Testing a 2-RDM bound against second-order perturbation theory: one B–H σ bond and one B≡N bond of iminoborane with its B–H3 bond stretched to 1.95 Å

Iminoborane (BH₂N, SMILES B=N), with its B–H3 bond stretched from 1.14 to 1.95 Å. It lies along z. Bond lengths in Å: B–N 1.24. We keep 8 electrons in 8 localized RHF/6-31G orbitals, and freeze the other 6. Filled in the mean field: 1 = σ(B–N), 2 = σ(B–H3), 3 = πx(B–N), 4 = πy(B–N). Empty: 5 = σ*(B–H3), 6 = πx*(B–N), 7 = πy*(B–N), 8 = σ*(B–N).

H = Σ h_pq E_pq + ½ Σ (pq|rs)(E_pq E_rs − δ_qr E_ps), where E_pq = a_p†a_q + b_p†b_q, and a and b annihilate up and down electrons. Our bounds are for this finite model, defined by these rounded integrals, with h_pq = h_qp, (pq|rs) = (qp|rs) = (rs|pq) and all others zero. Repulsion integrals under 15 were replaced by their mean field. All energies are in millihartree.
h11 = −4485, h22 = −2437, h33 = −3483, h44 = −3483, h55 = −2243, h66 = −2915, h77 = −2915, h88 = −2810, h12 = −8, h15 = 142, h18 = 414, h25 = −427, h28 = −136, h36 = 323, h47 = 323, h58 = −125
(11|11) = 780, (11|22) = 271, (11|33) = 574, (11|44) = 574, (11|55) = 289, (11|66) = 491, (11|77) = 491, (11|88) = 657, (22|22) = 469, (22|33) = 243, (22|44) = 243, (22|55) = 482, (22|66) = 321, (22|77) = 321, (22|88) = 301, (33|33) = 539, (33|44) = 492, (33|55) = 254, (33|66) = 447, (33|77) = 417, (33|88) = 509, (44|44) = 539, (44|55) = 254, (44|66) = 417, (44|77) = 447, (44|88) = 509, (55|55) = 528, (55|66) = 334, (55|77) = 334, (55|88) = 318, (66|66) = 464, (66|77) = 426, (66|88) = 476, (77|77) = 464, (77|88) = 476, (88|88) = 601
(13|13) = 85, (14|14) = 85, (16|16) = 26, (17|17) = 26, (18|18) = 131, (25|25) = 154, (26|26) = 30, (27|27) = 30, (28|28) = 15, (34|34) = 24, (36|36) = 117, (38|38) = 31, (47|47) = 117, (48|48) = 31, (56|56) = 28, (57|57) = 28, (67|67) = 19, (68|68) = 43, (78|78) = 43
(11|12) = −25, (11|15) = −46, (11|18) = −119, (11|25) = 86, (11|28) = 39, (11|36) = −80, (11|47) = −80, (11|58) = 15, (22|18) = 31, (22|25) = −18, (22|28) = −35, (22|36) = 58, (22|47) = 58, (22|58) = −27, (33|15) = −24, (33|18) = −89, (33|25) = 68, (33|28) = 28, (33|36) = −103, (33|47) = −88, (44|15) = −24, (44|18) = −89, (44|25) = 68, (44|28) = 28, (44|36) = −88, (44|47) = −103, (55|18) = 34, (55|25) = −37, (55|28) = −29, (55|36) = 61, (55|47) = 61, (55|58) = −31, (66|18) = −18, (66|25) = 97, (77|18) = −18, (77|25) = 97, (88|12) = −15, (88|15) = −29, (88|18) = −81, (88|25) = 93, (88|28) = 26, (88|36) = −44, (88|47) = −44
(12|18) = 18, (12|36) = 15, (12|47) = 15, (13|26) = 20, (13|56) = 16, (13|68) = 52, (14|27) = 20, (14|57) = 16, (14|78) = 52, (15|18) = 15, (16|38) = 26, (17|48) = 26, (18|25) = 15, (18|36) = 93, (18|47) = 93, (25|36) = 24, (25|47) = 24, (26|56) = 28, (26|68) = 19, (27|57) = 28, (27|78) = 19, (34|67) = 15, (36|47) = 94, (56|68) = 17, (57|78) = 17

To see why a bound on the energy E of the lowest singlet is loose, we weaken the correlation. Let F = Σ ε_p n_p, where ε is the diagonal of the Fock matrix, and replace H by F + λ(H − F). Does the bound get the energy right to second order in λ, and which conditions make it do so? The variational 2-RDM (two-electron reduced density matrix) lower bound, or bootstrap, is a semidefinite program. Its unknowns are the one- and two-body moments (expectation values), and it minimizes ⟨H⟩ under conditions that the true state meets. The moments that it finds, the minimizer, need not be those of any state. They can be taken real, and averaged over spin rotations and the changes of orbitals' signs that leave H unchanged. We start with the sum rules ⟨N⟩ = 8, ⟨E_pq N⟩ = 8⟨E_pq⟩ and ⟨S²⟩ = 0, and with ⟨O†O⟩ ≥ 0 for every O that removes two electrons (the P condition), adds two (Q) or moves one (G). At each step we try further conditions, shortlist them by their results, and from that list keep the cheapest that gains at least half as much as the best, as λ → 0 when we aim at weak coupling and otherwise at λ = 1.

For orbital 1, say, α1 = a1†a1, β1 = b1†b1, α1′ = 1 − α1, n1 = E11, m1 = 2 − n1, S1 is its spin, and z1, s1 and d1 project on zero, single and double occupation. A configuration lists the number of electrons in each orbital. The upper bound comes from a trial state, here the lowest singlet eigenvector, at −16373.613. Its main configurations, with their weights rounded down, are 22220000 88.1%, 20222000 5.3%, 22110110 2.0%, 22020200 1.1%, 22200020 1.1%, 12120101 0.38%. Numbers are computed in floating point unless they are called proved. Proved bounds are rounded outwards. Unproved energies and gains can be off by 1 in their last digit, as we round them so that they add up. Working uses the printed numbers, an expectation value given without working uses the unrounded moments, and a 0 may be a small number rounded.

The ε_p = h_pp + Σ_i [2(pp|ii) − (pi|pi)], summed over filled i, are −1037, −454, −435, −435, 161, 264, 264 and 934. The mean-field determinant has ⟨H⟩ = −16249.
Second-order perturbation theory lowers the energy by λ² times the sum over excitations of a squared matrix element divided by the rise in F. That is 4·94²/1398 ≈ 25.28 for 34→67, 154²/1230 ≈ 19.28 for 22→55, 4(26² − 26·93 + 93²)/2670 ≈ 10.35 for 13→68, 4(26² − 26·93 + 93²)/2670 ≈ 10.35 for 14→78, 117²/1398 ≈ 9.79 for 33→66, 117²/1398 ≈ 9.79 for 44→77, 131²/3942 ≈ 4.35 for 11→88, 4·24²/1314 ≈ 1.75 for 23→56 and 4.81 for the rest, which add up to 95.75.

At λ = 1, ½ and ¼, the lowest singlet's energy less the determinant's, divided by λ², is −124.613, −105.009 and −99.411. The gaps that P, Q and G leave, divided by λ², are 13.981, 6.087 and 4.069. Their limit as λ → 0 comes from another semidefinite program, for the first- and second-order changes in the moments, and is 2.958. It isn't zero, so P, Q and G get even the second-order energy wrong.

Step 1. We aim at weak coupling, and look at λ = ¼, with the lowest eigenvector there as the trial state. We show a few of the moments, rounded, in units of 10⁻⁵. We mostly pick ones that differ a lot from the trial state's, or that a test below depends on.
moment | meaning | trial state | minimizer
z2 | σ(B–H3) empty | 132 | 143
m2m3 | holes in σ(B–H3) times holes in πx(B–N) | 8 | 121
m2m4 | holes in σ(B–H3) times holes in πy(B–N) | 8 | 121
S2·S5 | spin correlation of σ(B–H3) and σ*(B–H3) | −11 | −5
S2·S8 | spin correlation of σ(B–H3) and σ*(B–N) | 0 | −3
E63² | a pair from πx(B–N) to πx*(B–N) | −4349 | −4569
E74² | a pair from πy(B–N) to πy*(B–N) | −4349 | −4569
Against the trial state, the minimizer changes the terms of H that move no electrons by +0.305. Among the others, it saves most on moving a pair from πx(B–N) to πx*(B–N) (−0.065), then a pair from πy(B–N) to πy*(B–N) (−0.065), then two electrons from σ(B–N) and πx(B–N) to πx*(B–N) and σ*(B–N) (−0.061).
With K = n5 + n6 + n7 + n8 electrons excited, ⟨K(K − 1)⟩/⟨K⟩ would be 1 for double excitations alone. It is 1.01 in the trial state and 1.82 in the minimizer, whose excitations come in larger bunches.

To leading order, a double excitation's probability is the square of its amplitude, the moment that moves two electrons from given filled to given empty spin orbitals. So the sum of those squares, divided by half the number of excited electrons, should be at most 1 to that order. It is 0.994 in the trial state and 1.039 in the minimizer, which gets more amplitude than it pays for in excited electrons.

To find the numbered tests, we scan thousands of simple inequalities at the minimizer, and pick a few that it breaks, favouring short ones with a large estimated gain.

(1) X = β2′ + α5 − α2′ takes integer values, so X(X − 1) ≥ 0.
⟨½X(X − 1)⟩ = ⟨α2′ − α2′β2′ − α2′α5 + β2′α5⟩ = 144.9 − 143.5 − 143.4 + 140.2 = −1.8, which is impossible. The trial state gives 0.02.

(2) The spin of σ(B–H3) can't pair fully with σ(B–N), σ*(B–H3) and σ*(B–N) at once. They have spin j ≤ 3/2, and its product with a spin ½ is at least −(j + 1)/2. So S2·(S1 + S5 + S8) ≥ −(5/4) s2.
⟨(5/4) s2 + S1·S2 + S2·S5 + S2·S8⟩ = (5/4)(3) + 0 + (−5) + (−3) = −4.25, which is impossible. The trial state gives 7.7.

Erdahl's T1 condition is ⟨O†O + OO†⟩ ≥ 0 for any sum O of products of three annihilators. The three-body terms cancel. T2 is like T1, but for products of a creator followed by two annihilators. T2′ extends T2 by letting each of its two squares add its own single annihilators, on any of the same orbitals, to O. Braces limit O to some orbitals. Three sets in braces give the orbitals for each of O's three factors. Doublet or quartet limits O to that spin. We can ask that a few orbitals have a positive reduced density matrix, with only the electron numbers and spins that the other orbitals can complete. Its higher moments are new unknowns, shared with any other condition on those orbitals.
A condition's cost is its number of Lagrange multipliers: one for an equation or inequality, and r(r + 1)/2 for each spin block with r rows, which makes 6304 for P, Q and G.
Several candidates are chosen in advance, with each factor on all the filled or all the empty orbitals. They include two blocks of T2′ that we already expect, together, to get the second order right. To search for good orbitals for another condition, we estimate the gains of many choices at the λ that we look at, solve with up to three of the most promising, and list the best at that λ. Other candidates may just take the orbitals of a numbered test. In all we solve with 14 conditions, and list 12.
condition | cost | gap/λ² at 1 | at ½ | at ¼ | as λ → 0
(1) for every choice of orbitals | 56 | 13.944 | 6.043 | 3.969 | 2.697
density matrix of {1,2,5,8} | 945 | 11.538 | 4.568 | 2.942 | 1.981
density matrix of {2,5,6,7} | 945 | 11.894 | 4.385 | 2.873 | 2.224
density matrices of {2,3,5,7} and {2,5,6,7} | 1890 | 11.865 | 4.334 | 2.816 | 2.188
T1 on {1,2,3,4}{1,2,3,4}{5,6,7,8} | 2380 | 11.801 | 4.543 | 2.837 | 2.061
T2 on {5,6,7,8}†{1,2,3,4}{1,2,3,4} | 2380 | 13.981 | 6.087 | 4.069 | 2.958
T2′ on {2,4,5,7} | 2928 | 12.637 | 4.909 | 3.131 | 2.305
T2′ on {1,2,3,4}†{5,6,7,8}{5,6,7,8} | 3540 | 13.312 | 4.876 | 2.555 | 0.950
T2′ on {5,6,7,8}†{1,2,3,4}{1,2,3,4} | 3540 | 12.493 | 4.645 | 2.209 | 0.612
T2′ on {1,2,3,4}†{5,6,7,8}{5,6,7,8} plus T2′ on {5,6,7,8}†{1,2,3,4}{1,2,3,4} | 7080 | 12.018 | 3.817 | 1.543 | 0.000
T2 on {1,2,3,4}†{1,2,3,4}{5,6,7,8} | 10336 | 12.361 | 4.774 | 2.876 | 1.940
doublet T1 | 14196 | 5.655 | 1.848 | 1.122 | 0.865
The cheapest that gets the second order right, to these digits, is T2′ on {1,2,3,4}†{5,6,7,8}{5,6,7,8} plus T2′ on {5,6,7,8}†{1,2,3,4}{1,2,3,4}. We keep T2′ on {5,6,7,8}†{1,2,3,4}{1,2,3,4}.

Step 2. We aim at weak coupling, and look at λ = ¼, with the lowest eigenvector there as the trial state. The unit is now 10⁻⁶.
moment | meaning | trial state | minimizer
z2 | σ(B–H3) empty | 1321 | 1353
m2m3 | holes in σ(B–H3) times holes in πx(B–N) | 81 | 1389
m2m4 | holes in σ(B–H3) times holes in πy(B–N) | 81 | 1389
m2n5 | holes in σ(B–H3) times electrons in σ*(B–H3) | 5207 | 5372
E73E64 | electrons from πx(B–N) to πy*(B–N) and from πy(B–N) to πx*(B–N) | 33773 | 36471
⟨K(K − 1)⟩/⟨K⟩ is 1.81, against 1.01 in the trial state.

The ratio of squared amplitudes to excited pairs is now 0.994.

(3) W = 3 S2·S5 + S2·S8 vanishes unless σ(B–H3) has an unpaired electron. If only orbital 5 has one too, W ≥ −9/4, and if only 8 has, W ≥ −¾. If both have, W is 1 in the quartet and −1 ± ½√7 in the doublets. So, rounding down, W ≥ −(19/8) s2.
⟨(19/8) s2 + 3 S2·S5 + S2·S8⟩ = (19/8)(72) + 3(−89) + (−27) = −123, which is impossible. The trial state gives 20.

(4) X = α5 + β5 − β2′ takes integer values, so X(X − 1) ≥ 0.
⟨½X(X − 1)⟩ = ⟨β2′ − β2′α5 − β2′β5 + α5β5⟩ = 1389 − 1313 − 1373 + 1273 = −24, which is impossible. The trial state gives 57.

We solve with 12 conditions, and list 9.
condition | cost | gap/λ² at 1 | at ½ | at ¼ | as λ → 0
(4) for every choice of orbitals | 56 | 12.427 | 4.599 | 2.180 | 0.612
(3) for every choice of orbitals | 336 | 12.319 | 4.538 | 2.090 | 0.568
density matrix of {2,5,6,7} | 945 | 10.809 | 3.459 | 1.668 | 0.603
T2′ on {2,3,5}†{2,8}{1,2,5} | 1066 | 12.079 | 4.205 | 1.972 | 0.584
T1 on {1,2,3,4}{1,2,3,4}{5,6,7,8} | 2380 | 10.577 | 3.824 | 1.906 | 0.609
T1 on {1,2,3,4}{5,6,7,8}{5,6,7,8} | 2380 | 10.471 | 3.537 | 1.762 | 0.579
T1 on {1,3,4,6,7,8} | 2695 | 10.493 | 3.647 | 1.697 | 0.514
T2′ on {1,2,3,4}†{5,6,7,8}{5,6,7,8} | 3540 | 12.018 | 3.817 | 1.543 | 0.000
T2′ on {2,3,5,6}†{2,3,5}{2,5,6,8} | 4761 | 10.851 | 3.642 | 1.766 | 0.599
The cheapest that gets the second order right, to these digits, is T2′ on {1,2,3,4}†{5,6,7,8}{5,6,7,8}. We keep T2′ on {1,2,3,4}†{5,6,7,8}{5,6,7,8}.

Step 3. We aim at full strength, and look at λ = 1. The unit is now 10⁻³.
moment | meaning | trial state | minimizer
d6 | πx*(B–N) doubly occupied | 14 | 22
m2m3 | holes in σ(B–H3) times holes in πx(B–N) | 8 | 42
m2m4 | holes in σ(B–H3) times holes in πy(B–N) | 8 | 42
S6·S7 | spin correlation of πx*(B–N) and πy*(B–N) | −1 | 6
E73E64 | electrons from πx(B–N) to πy*(B–N) and from πy(B–N) to πx*(B–N) | 136 | 207
Against the trial state, the minimizer changes the terms of H that move no electrons by +22.66. Among the others, it saves most on moving two electrons from πx(B–N) and πy(B–N) to πx*(B–N) and πy*(B–N) (−6.01), then a pair from πx(B–N) to πx*(B–N) (−4.58), then a pair from πy(B–N) to πy*(B–N) (−4.58).
⟨K(K − 1)⟩/⟨K⟩ is 1.89, against 1.17 in the trial state.

(5) This tests the amplitude for moving two electrons from πy(B–N) and πx*(B–N) to πx(B–N) and πy*(B–N) with the T2 operators u = b6†a4a6, v = b6†a3a7 and w = b7†a4a7, writing (u,v) for ⟨u†v + vu†⟩.
(u,u) = ⟨α4α6β6′ + α4′α6′β6⟩ = ⟨α6 − α4′α6 + α4′β6 − α6β6⟩ = 37 − 12 + 8 − 22 = 11
(v,v) = ⟨α3β6′α7 + α3′β6α7′⟩ = ⟨α7 + α3′β6 − α3′α7 − β6α7⟩ = 37 + 21 − 12 − 8 = 38
(w,w) = ⟨α4α7β7′ + α4′α7′β7⟩ = ⟨α7 − α4′α7 + α4′β7 − α7β7⟩ = 37 − 37 + 21 − 22 = −1, which is already impossible
(u,v) = ⟨a3†a7†a6a4⟩ = −24
(u,w) = ⟨−a6†b7†b6a7⟩ = 4
(v,w) = ⟨−a3†b7†b6a4⟩ = −3
For O = 3u + 2v − 2w, (O,O) = 9(11) + 4(38) + 4(−1) + 12(−24) − 12(4) − 8(−3) = −65, which is impossible. The trial state gives 11.3. Mixing in 65/76.3 ≈ 85% of the trial state would repair it, so alone it can close at most that much of the gap.

(6) W = 5 S3·S6 − 3 S6·S7 vanishes unless πx*(B–N) has an unpaired electron. If only orbital 3 has one too, W ≥ −15/4, and if only 7 has, W ≥ −¾. If both have, W is ½ in the quartet and −4 or 3 in the doublets. So W ≥ −4 s6.
⟨4 s6 + 5 S3·S6 − 3 S6·S7⟩ = 4(29) + 5(−23) − 3(6) = −17, which is impossible. The trial state gives 14.7.

We solve with 10 conditions, and list 7.
condition | cost | gap/λ² at 1 | at ½ | at ¼ | as λ → 0
(5) alone | 1 | 11.715 | 3.774 | 1.536 | 0.000
(6) for every choice of orbitals | 336 | 11.844 | 3.802 | 1.541 | 0.000
T1 on {1,2,3,4}{1,2,3,4}{5,6,7,8} | 2380 | 10.195 | 3.234 | 1.344 | 0.000
T2 on {1,2,5,8} | 2380 | 10.749 | 3.347 | 1.372 | 0.000
doublet T2 on {2,3,4,5,6,7}†{3,4,7}{2,3,6,7} | 7260 | 10.531 | 3.374 | 1.403 | 0.000
T2 on {2,5,6,7}†{2,3,4,5}{2,5,6,7} | 7706 | 10.134 | 2.948 | 1.150 | 0.000
T2 on {5,6,7,8}†{1,2,3,4}{5,6,7,8} | 10336 | 10.197 | 3.068 | 1.288 | 0.000
We keep T1 on {1,2,3,4}{1,2,3,4}{5,6,7,8}.

Step 4. We aim at full strength, and look at λ = 1. The unit is now 10⁻⁴.
moment | meaning | trial state | minimizer
m2m3 | holes in σ(B–H3) times holes in πx(B–N) | 76 | 427
m2n6 | holes in σ(B–H3) times electrons in πx*(B–N) | 87 | 457
m2n7 | holes in σ(B–H3) times electrons in πy*(B–N) | 87 | 457
E63² | a pair from πx(B–N) to πx*(B–N) | −2160 | −2458
E63E74 | electrons from πx(B–N) to πx*(B–N) and from πy(B–N) to πy*(B–N) | −2889 | −3215
Against the trial state, the minimizer changes the terms of H that move no electrons by +20.77. Among the others, it saves most on moving two electrons from πx(B–N) and πy(B–N) to πx*(B–N) and πy*(B–N) (−6.14), then a pair from πx(B–N) to πx*(B–N) (−3.48), then a pair from πy(B–N) to πy*(B–N) (−3.48).
⟨K(K − 1)⟩/⟨K⟩ is 1.84, against 1.17 in the trial state.

We solve with 6 conditions, and list 5.
condition | cost | gap/λ² at 1 | at ½ | at ¼ | as λ → 0
density matrix of {2,5,6,7} | 945 | 8.979 | 2.724 | 1.212 | 0.000
T1 on {1,2,3,4}{5,6,7,8}{5,6,7,8} | 2380 | 9.759 | 2.909 | 1.231 | 0.000
T2 on {5,6,7,8}†{1,2,3,4}{5,6,7,8} | 10336 | 9.810 | 2.878 | 1.196 | 0.000
doublet T2 on {2,3,4,5,6,7}†{2,5,7}{2,3,4,5,6,7} | 13203 | 8.988 | 2.665 | 1.096 | 0.000
all of T1 | 15792 | 5.429 | 1.550 | 0.720 | 0.000
We keep all of T1.

At λ = 1 the gap is now 5.429, and the error in the second-order energy has gone from 2.958 to 0.000. Leaving out each addition in turn would lose 0.072, 0.100, 0.000 and 4.766 at λ = 1. For comparison, P, Q and G would leave 5.599 with all of T1 at a cost of 15792, or 0.886 with all of T2′ at a cost of 164856.

For the conditions that we kept, the Lagrange multipliers write H as a constant plus terms with nonnegative expectation values (a sum-of-squares certificate, too long to print). Rounding them and the trial state, checking in exact arithmetic and rounding the result outwards proves −16379.042 ≤ E ≤ −16373.612.
Evaluating the certificate in the trial state shows where the remaining gap is, rounded so as to add up: 0.142 in P, 0.192 in Q, 2.820 in G, 0.099 in T2′ on {5,6,7,8}†{1,2,3,4}{1,2,3,4}, 0.131 in T2′ on {1,2,3,4}†{5,6,7,8}{5,6,7,8} and 2.045 in all of T1. The other condition has under 0.001.